Six pairs in 10 levels of a Dirac cone, with constant pairing

A grain has 10 twofold levels at ε₁, …, ε₁₀ = 0, 0.5, 1, 1.6, 2.4, 3.5, 6.5, 7.6, 8.4, 9. With b_i† creating a pair in level i and n_i = b_i†b_i = 0 or 1, H = Σ 2ε_i n_i − Σ G_ij b_i†b_j, where G_ij = 0.8 for all i and j. Bound the lowest energy E of 12 electrons that are all paired (210 states).

Bounds are rounded outwards (lower ones down, upper ones up). Gaps come from the printed numbers.

The best single filling of six levels gives E ≤ 18 − 4.8 = 13.2. Second-order perturbation theory lowers that by 0.8²/6 + 0.8²/8.2 + 0.8²/8.2 + 0.8²/9.8 + … (24 terms) ≈ 1.290, to 11.910, which the bounds below show to be over E. ⟨H⟩ is linear in the positive matrix P_ij = ⟨b_i†b_j⟩ of trace 6, and a single pair's energies are ≥ −3.57, 0.44, 1.56, 2.78, 4.36, …, so E ≥ 6·(−3.57) = −21.42. Yang's cap of 6·5/10 = 3 on P's eigenvalues gives E ≥ 3·(−3.57) + 3·0.44 ≥ −9.39.

Projected BCS gives E ≤ 10.586 and diagonalization gives E ≤ 10.506, a gain of 2.694 on the single filling, and gaps are shares of that. Minimizing ⟨H⟩ under more and more conditions that every state obeys (⪰ 0 marks a Gram matrix) gives lower bounds:
(1) P ⪰ 0, ⟨n_i⟩ ≤ 1 and Σ⟨n_i⟩ = 6 (55 moments, 30 ms): E ≥ −18.311, gap 1070%. This optimum has |P(1,2)| = 1.00, above √((1 − ⟨n₁⟩)(1 − ⟨n₂⟩)) = √((1 − 1.00)(1 − 1.00)), which (2) forbids.
(2) Holes, ⟨b_i b_j†⟩ ⪰ 0 (55 moments, 30 ms): E ≥ 8.905, gap 59%.
(3) Positive density matrices for all 45 sets of two levels (100 moments, 0.1 s): E ≥ 8.905, no gain to these digits.
(4) ⟨n_i n_j⟩ ⪰ 0 and Σ_j ⟨n_i n_j⟩ = 6⟨n_i⟩ (100 moments, 0.1 s): E ≥ 10.350, gap 5.8%.
(5) The 20 matrices ⟨m b_i†b_j + (1 − m) b_j b_i†⟩ ⪰ 0, with m = n_k or 1 − n_k and i, j ≠ k (100 moments, 0.2 s): E ≥ 10.350, no gain to these digits.
(6) Both halves of (5) separately, with Σ_(k≠i,j) ⟨n_k b_i†b_j⟩ = 5 P_ij for i ≠ j (460 moments, 0.4 s): E ≥ 10.377, gap 4.8%.
At (5), dropping (2) gives 10.244, (3) gives 9.009 and (4) gives 9.530.

Some of the moments at some of these optima (uncertified), beside the trial states':
optimum | (1) | (2) | (4) | (6) | projected BCS | diagonalization
⟨n₁⟩ | 1.00 | 0.87 | 0.96 | 0.96 | 0.96 | 0.96
⟨n₃⟩ | 1.00 | 0.81 | 0.94 | 0.94 | 0.95 | 0.95
⟨n₄⟩ | 1.00 | 0.76 | 0.93 | 0.93 | 0.94 | 0.93
⟨n₅⟩ | 1.00 | 0.65 | 0.91 | 0.91 | 0.91 | 0.91
⟨n₆⟩ | 0.52 | 0.53 | 0.85 | 0.85 | 0.86 | 0.86
⟨n₇⟩ | 0.17 | 0.45 | 0.19 | 0.19 | 0.17 | 0.17
⟨n₈⟩ | 0.12 | 0.42 | 0.12 | 0.12 | 0.11 | 0.11
⟨n₉⟩ | 0.10 | 0.37 | 0.09 | 0.09 | 0.08 | 0.08
⟨n₁₀⟩ | 0.09 | 0.31 | 0.07 | 0.07 | 0.07 | 0.07
P(6,1) | 0.72 | 0.25 | 0.08 | 0.07 | 0.07 | 0.07
P(6,5) | 0.72 | 0.40 | 0.10 | 0.10 | 0.10 | 0.10
P(6,7) | 0.29 | 0.48 | 0.26 | 0.25 | 0.21 | 0.22
P(6,8) | 0.25 | 0.47 | 0.19 | 0.19 | 0.18 | 0.18
P(6,10) | 0.22 | 0.39 | 0.14 | 0.14 | 0.14 | 0.14
P's top eigenvalue | 6.00 | 3.39 | 1.67 | 1.66 | 1.59 | 1.61

In all, E is 10.377 to 10.506, with the lower bound from step (6), whose own certificate isn't printed. Other sectors are bounded by separate runs of step (6) and of the trial states. A single electron added to level 7 blocks it and brings ε = 6.5, for an energy of 18.167 to 18.196, while 6 pairs have 10.377 to 10.506 and 7 have 22.163 to 22.256. The first minus the mean of the other two, an odd–even difference, is 1.786 to 1.926, so an unpaired electron in this level costs energy.